Handy–Bessis bounds for the well x⁶ + 2x⁴ − 0.1x

A particle on the whole line has H = ½p² + V, with V = x⁶ + 2x⁴ − 0.1x and ħ = m = 1. Bound the lowest level, E₀.

Bounds, including derived ones, are rounded outwards (lower ones down, upper ones up). Widths come from the printed numbers.

The lowest state has no node, so μₜ = ∫xᵗψ dx are the moments of a positive measure. For a test function h, (H − E)h = R with
  R = −0.5h″ + (x⁶ + 2x⁴ − 0.1x − E)h.
At E = E₀, ∫Rψ dx = 0. Taking h = xᵗ gives
  μₜ₊₆ + 2μₜ₊₄ − 0.1μₜ₊₁ − Eμₜ − 0.5t(t − 1)μₜ₋₂ = 0
With μ₀ = 1, in terms of E, μ₁, μ₂, μ₃, μ₄ and μ₅,
  μ₆ = E + 0.1μ₁ − 2μ₄
  μ₇ = Eμ₁ + 0.1μ₂ − 2μ₅
  μ₈ = 1 − 2E − 0.2μ₁ + Eμ₂ + 0.1μ₃ + 4μ₄
  μ₉ = 3μ₁ − 2Eμ₁ − 0.2μ₂ + Eμ₃ + 0.1μ₄ + 4μ₅

Their Hankel matrix must be positive. For instance,
  μ₄μ₆ − μ₅² = Eμ₄ + 0.1μ₁μ₄ − 2μ₄² − μ₅² ≥ 0
Where that fails, some h has R > 0, which the integral above forbids at E₀. At E = 0.8,
  h = x⁴ − 0.2x³ − 4x² + 0.3x + 4.64
  h″ = 12x² − 1.2x − 8
  R = x¹⁰ − 0.2x⁹ − 2x⁸ − 0.1x⁷ − 3.36x⁶ + 0.5x⁵ + 8.5x⁴ + 0.56x³ − 2.83x² − 0.104x + 0.288
R is positive, with minimum 0.017 at x ≈ −0.475. As h > 0 too, the local energy E + R/h exceeds E, and E₀ > 0.8 (Barta).
At E = 1.1,
  h = x⁶ − 9x⁴ + 27x² − 0.4x − 25
  h″ = 30x⁴ − 108x² + 54
  R = x¹² − 7x¹⁰ + 9x⁸ − 0.5x⁷ + 27.9x⁶ + 0.1x⁵ − 55.1x⁴ − 2.7x³ + 24.34x² + 2.94x + 0.5
R is positive, with minimum 0.098 at x ≈ −0.913. Here h changes sign at x ≈ −1.28 and 1.37. Kept only where h < 0, so that hR < 0, the test function is a trial state of energy below E, so E₀ < 1.1.
The table has the best bounds found as more moments are used, each with an exactly checked h. Diagonalization guides the search for E. The interval's width is relative to the first excitation energy, E₁ − E₀ ≈ 2.51.

moments up to | matrix size | E₀ | width | seconds
x⁶ | 4 | ≥ −0.1 | — | 0.02
x⁸ | 5 | ≥ −0.1 | — | 0.03
x¹⁰ | 6 | ≥ 0.82 | — | 0.04
x¹² | 7 | [0.82, 1.07] | 0.10 | 0.04
x¹⁴ | 8 | [0.82, 1.00] | 0.072 | 0.03
x¹⁶ | 9 | [0.935, 1.00] | 0.026 | 0.06
x²⁰ | 11 | [0.9372, 0.9446] | 0.0029 | 0.07
x²⁴ | 13 | [0.94189, 0.94239] | 2.0×10⁻⁴ | 0.1
x²⁸ | 15 | [0.942201, 0.94232] | 4.7×10⁻⁵ | 0.1
x³² | 17 | [0.942209, 0.9422207] | 4.7×10⁻⁶ | 0.2
x⁴⁰ | 21 | [0.94221675, 0.94221694] | 7.6×10⁻⁸ | 0.4

Any positive factor may multiply both the measure and the test function, which changes the recursion. With moments up to x¹², and factors scaled to the diagonalized state's size:

factor | E₀ | width
exp(−0.5x²) | [0.899, 1.15] | 0.10
exp(−1.3x²) | [0.87, 0.978] | 0.043
exp(−3x²) | [0.931, 1.14] | 0.083
exp(−0.5x⁴) | ≤ 2.0 | —
exp(−x⁴) | ≤ 1.20 | —
exp(−3x⁴) | ≤ 1.42 | —

With the factor exp(−1.3x²),
  R = −0.5h″ + 2.6xh′ + (x⁶ + 2x⁴ − 3.38x² − 0.1x + 1.3 − E)h
  μₜ₊₆ + 2μₜ₊₄ − 3.38μₜ₊₂ − 0.1μₜ₊₁ + [1.3(2t + 1) − E]μₜ − 0.5t(t − 1)μₜ₋₂ = 0
At E = 0.937,
  h = x⁸ − 2.4x⁶ − 0.2x⁵ − 4x⁴ + 0.16x³ + 6.5x² + 0.77x + 17.97
  h′ = 8x⁷ − 14.4x⁵ − x⁴ − 16x³ + 0.48x² + 13x + 0.77
  h″ = 56x⁶ − 72x⁴ − 4x³ − 48x² + 0.96x + 13
  R = x¹⁴ − 0.4x¹² − 0.2x¹¹ − 12.18x¹⁰ − 0.34x⁹ + 27.775x⁸ + 2.006x⁷ − 21.8012x⁶ − 1.2734x⁵ + 6.902x⁴ + 0.05348x³ − 0.6561x² + 0.00451x + 0.02311
R is positive, with minimum 0.0033 at x ≈ −0.252. Also h > 0, so E₀ > 0.937.
At E = 1,
  h = x⁴ − x² − 0.1x − 2.9
  h′ = 4x³ − 2x − 0.1
  h″ = 12x² − 2
  R = x¹⁰ + x⁸ − 0.1x⁷ − 8.28x⁶ − 0.3x⁵ + 8.28x⁴ + 0.438x³ − 1.688x² + 0.13
R is positive, with minimum 0.013 at x ≈ −0.381. Here h changes sign at x ≈ −1.49 and 1.52, so E₀ < 1.

moments up to | E₀ with this factor | width | seconds
x⁶ | ≥ 0.1 | — | 0.02
x⁸ | [0.72, 1.7] | 0.39 | 0.02
x¹⁰ | [0.72, 0.986] | 0.11 | 0.03
x¹² | [0.87, 0.978] | 0.043 | 0.04
x¹⁴ | [0.9388, 0.978] | 0.016 | 0.05
x¹⁶ | [0.9389, 0.9467] | 0.0031 | 0.06
x²⁰ | [0.94200, 0.9429] | 3.6×10⁻⁴ | 0.09
x²⁴ | [0.94212, 0.942227] | 4.3×10⁻⁵ | 0.09
x²⁸ | [0.9422153, 0.942226] | 4.3×10⁻⁶ | 0.1
x³² | [0.9422160, 0.94221705] | 4.2×10⁻⁷ | 0.2
x⁴⁰ | [0.94221678, 0.94221680] | 8.0×10⁻⁹ | 0.4

Perturbation theory about the oscillator 3.38x², whose lowest state is exp(−1.3x²), multiplies that state by 1 + h₁ + h₂ + …, with
  h₁ = (10140x + 84741x² − 75075x⁴ − 16900x⁶)/263640
Its partial sums, of the terms as rounded, compare with the best bounds on E₀ as follows.

order | energy term | sum | (sum − nearer bound)/(E₁ − E₀)
0 and 1 | 85997/87880 ≈ 0.9786 | 0.9786 | 0.014
2 | ≈ −0.0834 | 0.8952 | −0.019
3 | ≈ 0.2208 | 1.1160 | 0.069
4 | ≈ −1.1444 | −0.0284 | −0.39
5 | ≈ 8.7342 | 8.7058 | 3.1
6 | ≈ −92.5632 | −83.8574 | −34

Let E* be the lowest level for V = x⁶ + 2x⁴ − 0.05x. With test functions exp(−1.3x²) h,
  R = −0.5h″ + 2.6xh′ + (x⁶ + 2x⁴ − 3.38x² − 0.05x + 1.3 − E)h
  μₜ₊₆ + 2μₜ₊₄ − 3.38μₜ₊₂ − 0.05μₜ₊₁ + [1.3(2t + 1) − E]μₜ − 0.5t(t − 1)μₜ₋₂ = 0
  μ₆ = −1.3 + E + 0.05μ₁ + 3.38μ₂ − 2μ₄
  μ₇ = −3.9μ₁ + Eμ₁ + 0.05μ₂ + 3.38μ₃ − 2μ₅
  μ₈ = 3.6 − 2E − 0.1μ₁ − 13.26μ₂ + Eμ₂ + 0.05μ₃ + 7.38μ₄
At E = 0.85,
  h = x⁶ − 10x⁴ + 20x² + x + 45
  h′ = 6x⁵ − 40x³ + 40x + 1
  h″ = 30x⁴ − 120x² + 40
  R = x¹² − 8x¹⁰ − 3.38x⁸ + 0.95x⁷ + 134.85x⁶ + 2.5x⁵ − 101.1x⁴ − 4.38x³ + 20.85x² + 0.8x + 0.25
R is positive, with minimum 0.24 at x ≈ −0.0191. Also h > 0, so E* > 0.85.
At E = 1,
  h = x⁴ − x² − 0.06x − 2.9
  h′ = 4x³ − 2x − 0.06
  h″ = 12x² − 2
  R = x¹⁰ + x⁸ − 0.06x⁷ − 8.28x⁶ − 0.17x⁵ + 8.28x⁴ + 0.2528x³ − 1.695x² − 0.029x + 0.13
R is positive, with minimum 0.031 at x ≈ 0.345. Here h changes sign at x ≈ −1.50 and 1.52, so E* < 1.
Moments up to x⁴⁰ put E* in [0.94280599, 0.94280601], and E* − E₀ in [0.00058919, 0.00058923].